A bulk donor with Weyl spin–orbit coupling

In effective atomic units, H = ½p² + 1.5σ·p − 1/r, with Pauli matrices σ. Enclose E, the second level with total angular momentum J = 1/2, in the 3D continuum.

Bounds are rounded outwards (lower ones down, upper ones up), and each ε up to which W ≥ 0 is proved is rounded down. Gaps and percentages come from the printed numbers.

Without the attraction, H₀ has the lowest band ½p² − √((1.5p_x)² + (1.5p_y)² + (1.5p_z)²). Its minimum is at |p| = 1.5, where the energy is E₀ = −1.5²/2 = −1.125.

Giving 0.125p² to the attraction puts its second level in this sector, n = 2, at −0.125/0.25. Then the band of H₀ − 0.125p² starts at −1.5²/1.5 = −1.5. Together, E ≥ −2.0000.

To prove E ≥ ε, show that H − ε has at most one negative eigenvalue. For a share t of the kinetic energy, write H − ε = [t(p² + λ²)/2 − 1/r] + W. The bracket is diagonal in the Sturmians, which are Coulomb functions with the common exponent λ and ⟨1/r⟩ = 1, here times i^ℓ. Its entries are tλn − 1, with n = radial nodes + ℓ + 1, so only the first few are negative. If W ≥ 0, then W ≥ WP(PWP)⁻¹PW for any projector P (Aronszajn), and with P on a few Sturmians that leaves a finite matrix.

Now P takes all Sturmians with n ≤ N. The upper bound is Rayleigh–Ritz's in the same shells, with its own λ, and both are checked in interval arithmetic.
N | functions | λ | t | lower | upper | gap/binding | seconds, given λ
2 | 3 | 2.1 | 0.19 | −1.81 | −0.1 | 5.4 | 0.008
3 | 5 | 1.8 | 0.18 | −1.67 | −1.09 | 1.8 | 0.009
5 | 9 | 1.8 | 0.135 | −1.528 | −1.361 | 0.52 | 0.009
7 | 13 | 1.8 | 0.118 | −1.469 | −1.424 | 0.14 | 0.01
10 | 19 | 1.8 | 0.11 | −1.4468 | −1.4419 | 0.015 | 0.008
14 | 27 | 1.8 | 0.11 | −1.444191 | −1.444016 | 5.5e-4 | 0.008
20 | 39 | 1.8 | 0.11 | −1.44410495 | −1.44410404 | 2.9e-6 | 0.01
28 | 55 | 1.8 | 0.11 | −1.44410452620 | −1.44410452559 | 1.9e-9 | 0.01
The binding energy obeys 0.31910452559 ≤ E₀ − E ≤ 0.31910452620, and relative gaps use its lower end. The earlier lower bound falls short of the best upper one by 174% (shared kinetic energy).

At N = 14 and λ = 1.8, a small t leaves more Sturmians with tλn < 1, and a large t makes W ≥ 0 fail sooner:
t | 1/(tλ) | W ≥ 0 is proved up to ε = | lower
0.01 | 55.6 | −1.1526 | none found
0.03 | 18.5 | −1.2084 | none found
0.06 | 9.26 | −1.2941 | −1.44483
0.11 | 5.05 | −1.4423 | −1.444191
0.22 | 2.53 | −1.7988 | −1.799

The best Ritz function's moments (uncertified) are ⟨1/r⟩ ≈ 0.524, ⟨r⟩ ≈ 2.46 and ⟨σ·p⟩ ≈ −1.58. The weights of ℓ = 0 and 1 are 0.5127 and 0.4873.

Other levels, bounded the same way:
sector | level | lower | upper | level − E ≥ | ≤
J = 3/2 | 1 | −1.70609 | −1.70605 | −0.26199 | −0.26194
J = 5/2 | 1 | −1.52211 | −1.52210 | −0.07801 | −0.07799
J = 1/2 | 1 | −2.28215 | −2.28214 | −0.83805 | −0.83803

Varying a factor on the coupling:
factor | E₀ | binding at least | at most
0.3 | −0.10125 | 0.19728 | 0.19729
0.7 | −0.55125 | 0.27865 | 0.27866
1 | −1.125 | 0.31910 | 0.31911
1.4 | −2.205 | 0.35699 | 0.35700